The 6fπ level of LiH³⁺ at R = 10 bohr

An electron in ℝ³ has H = −½Δ − 3/r_A − 1/r_B in atomic units, with A and B fixed 10 apart. In ξ = (r_A+r_B)/10 and η = (r_B−r_A)/10, 6fπ has axial angular momentum m = 1, 2 nodes in ξ and 2 nodes in η. We enclose the 6fπ eigenvalue E.

Bounds are rounded outwards (lower ones down, upper ones up). Gaps and percentages come from the printed numbers, unless stated otherwise.

At R = 0 the level is the 6f state of charge 4, at −2/9. 4pπ, 5dπ and 6fπ never cross, so at large R they end at −9/32 (n = 4 on A), −9/50 (n = 5 on A) and −1/8 (n = 6 on A), 6fπ with parabolic numbers n₁ = 2, n₂ = 2.

With E = −(1/50)p², 2r_Ar_B(H−E) splits into
X = −∂(ξ²−1)∂ + 1/(ξ²−1) + p²(ξ²−1) − 40ξ on ξ > 1 and Y = −∂(1−η²)∂ + 1/(1−η²) + p²(1−η²) − 20η on |η| < 1.
Let α be X's third eigenvalue, and β Y's third. Both grow with p, and they cancel at the p of 6fπ. So any p and λ with α ≥ λ ≥ −β prove E ≥ −(1/50)p², and the reverse inequalities prove the reverse.

For a lower bound take p = 3.2 and λ = −20, and put ν = 40/2p = 25/4 and x = 6.4(ξ−1). Expand in Laguerre functions, f = √x e^(−x/2) Σ cₖLₖ⁽¹⁾(x), whose squared norms go as the binomials C(k+1,1). X is the diagonal 12.8(k+1) − ν(ν−1) − 40, plus D†D with D = x d/dx + x/2 − 21/4, minus 3.2/(x+12.8). D†D is a sum of squares that link neighbouring k. The last term is −1/4 plus more squares, since f²x/(x+12.8) is the minimum of (f−d)² + xd²/12.8 over a second series d with coefficients dₖ. Dropping the squares that reach k ≥ 5 can only lower X + 20. It leaves a diagonal tail ≥ 23.7 and this form, exact in the proof and rounded here:
−40.26c₀² − 54.93c₁² − 43.99c₂² − 7.45c₃² + 54.69c₄² + (4.75c₀ + 2c₁)² + 2(3.75c₁ + 3c₂)² + 3(2.75c₂ + 4c₃)² + 4(1.75c₃ + 5c₄)² + 0.25(c₀ − d₀)² + 0.5(c₁ − d₁)² + 0.75(c₂ − d₂)² + (c₃ − d₃)² + 1.25(c₄ − d₄)² + 0.03906(d₀ − d₁)² + 0.1172(d₁ − d₂)² + 0.2344(d₂ − d₃)² + 0.3906(d₃ − d₄)².
Gaussian elimination, here and below on the exact form, gives the pivots 0.289 (d₀), −17.7 (c₀), 0.651 (d₁), −17.6 (c₁), 1.08 (d₂), 25.5 (c₂), 1.57 (d₃), 10.7 (c₃), 1.54 (d₄), 41.7 (c₄). Each negative one counts an eigenvalue under λ, and with 2 negative pivots, α ≥ −20.

On series Σ (2l+1)uₗPₗ⁽¹⁾(η) of associated Legendre functions, Y − 20 has the form Σ C(l+1,2)[(2l+1)(l²+l−40)uₗ² + 20(l+2)(uₗ−uₗ₊₁)² + 10.24(l+2)(l+3)(uₗ−uₗ₊₂)²/(2l+3)]. Dropping the squares that reach l ≥ 9 leaves a tail ≥ 50 and this symmetric 8×8 band matrix:
l | diagonal | to l+1 | to l+2 | pivot
1 | −29.42 | −60 | −24.58 | −29.4
2 | −122.2 | −240 | −87.77 | 0.121
3 | −106.6 | −600 | −204.8 | −299233
4 | 478.8 | −1200 | −391.0 | 1016
5 | 2516 | −2100 | −661.7 | 1315
6 | 7429 | −3360 | −1032 | 2430
7 | 15782 | −5040 | – | 6624
8 | 25656 | – | – | 17805
With 2 negative pivots, β ≥ 20 and E ≥ −(1/50)(3.2)² ≥ −0.2048.

For an upper bound keep every square, but set the coefficients with k ≥ 5 or l ≥ 9 to zero, which can only raise α and β. At p = 3.18, λ = −20.2 and ν = 1000/159, X + 20.2 gives
−40.60c₀² − 55.75c₁² − 45.47c₂² − 9.744c₃² + 51.42c₄² + (4.789c₀ + 2c₁)² + 2(3.789c₁ + 3c₂)² + 3(2.789c₂ + 4c₃)² + 4(1.789c₃ + 5c₄)² + 5(0.7893c₄)² + 0.25(c₀ − d₀)² + 0.5(c₁ − d₁)² + 0.75(c₂ − d₂)² + (c₃ − d₃)² + 1.25(c₄ − d₄)² + 0.03931(d₀ − d₁)² + 0.1179(d₁ − d₂)² + 0.2358(d₂ − d₃)² + 0.3931(d₃ − d₄)² + 0.5896d₄²,
with pivots 0.289 (d₀), −17.6 (c₀), 0.652 (d₁), −17.7 (c₁), 1.08 (d₂), 25.1 (c₂), 1.58 (d₃), 7.00 (c₃), 2.13 (d₄), −27.2 (c₄), so α < −20.2. Y − 20.2 gives Σ C(l+1,2)[(2l+1)(l²+l−40.2)uₗ² + 20(l+2)(uₗ−uₗ₊₁)² + 10.1124(l+2)(l+3)(uₗ−uₗ₊₂)²/(2l+3)]:
l | diagonal | to l+1 | to l+2 | pivot
1 | −30.33 | −60 | −24.27 | −30.3
2 | −126.3 | −240 | −86.68 | −7.63
3 | −117.9 | −600 | −202.2 | 4733
4 | 454.8 | −1200 | −386.1 | 911
5 | 2473 | −2100 | −653.4 | 1057
6 | 7357 | −3360 | −1019 | 895
7 | 17188 | −5040 | – | −10638
8 | 34829 | – | – | 44392
With 3 negative pivots, β < 20.2 and E < −0.2022.

Keeping N Laguerre and L Legendre terms, and tuning p, gives these bounds on E. The spreads are the distances between the two bounds on α, and on β, at the true p.
N | L | α spread | β spread | lower | upper | gap/(−E) | time
0 | 0 | – | – | −0.503 | none | – | 6 ms
4 | 4 | 0.8 | 13 | −0.267 | −0.187 | 39% | 10 ms
4 | 6 | 0.8 | 2 | −0.213 | −0.199 | 6.9% | 10 ms
5 | 8 | 0.01 | 0.04 | −0.20330 | −0.20307 | 0.11% | 10 ms
6 | 10 | 5×10⁻⁶ | 0.0002 | −0.20311737 | −0.20311661 | 0.00037% | 10 ms
6 | 12 | 5×10⁻⁶ | 2×10⁻⁷ | −0.203116670 | −0.203116644 | 1.3×10⁻⁵% | 8 ms
8 | 12 | 1×10⁻⁹ | 2×10⁻⁷ | −0.2031166580 | −0.2031166569 | 5.4×10⁻⁷% | 10 ms
The first row, with no squares, solves 12p + 20/p − 400/p² = 48.25. With long cuts but one whole group of squares omitted, the bound is −0.331 without 20(1−η) (63% too low), −0.261 without D†D (28% too low), −0.246 without p²(1−η²) (21% too low) and −0.20343 without the differences of the dₖ (0.15% too low).

Uncertified, the eigenfunctions of X and Y for 6fπ have ⟨ξ⟩ = 1.968, ⟨ξ²⟩ = 4.677, ⟨η⟩ = −0.026 and ⟨η²⟩ = 0.291. So ⟨1/r_A⟩ = (1/5)(1.968 − 0.026)/(4.677 − 0.291) = 0.0886, ⟨1/r_B⟩ = (1/5)(1.968 + 0.026)/(4.677 − 0.291) = 0.0909. Their unrounded values give ⟨−½Δ⟩ = 0.153 and, by the virial theorem, dE/dR = 0.0050.

Stretching LiH³⁺ in 6fπ, cuts that reach a gap of 0.01% before rounding give:
R | p | N | L | E
5 | 1.7 | 6 | 7 | [−0.22774, −0.22771]
10 | 3.2 | 6 | 9 | [−0.20313, −0.20311]
15 | 4.5 | 6 | 11 | [−0.18291, −0.18290]
25 | 7.1 | 6 | 14 | [−0.16232, −0.16230]
40 | 11 | 5 | 17 | [−0.14920, −0.14918]
80 | 21 | 5 | 23 | [−0.13739, −0.13737]
At R = 5 the level is below both its limits, so neither −2/9 nor −1/8 bounds it from below.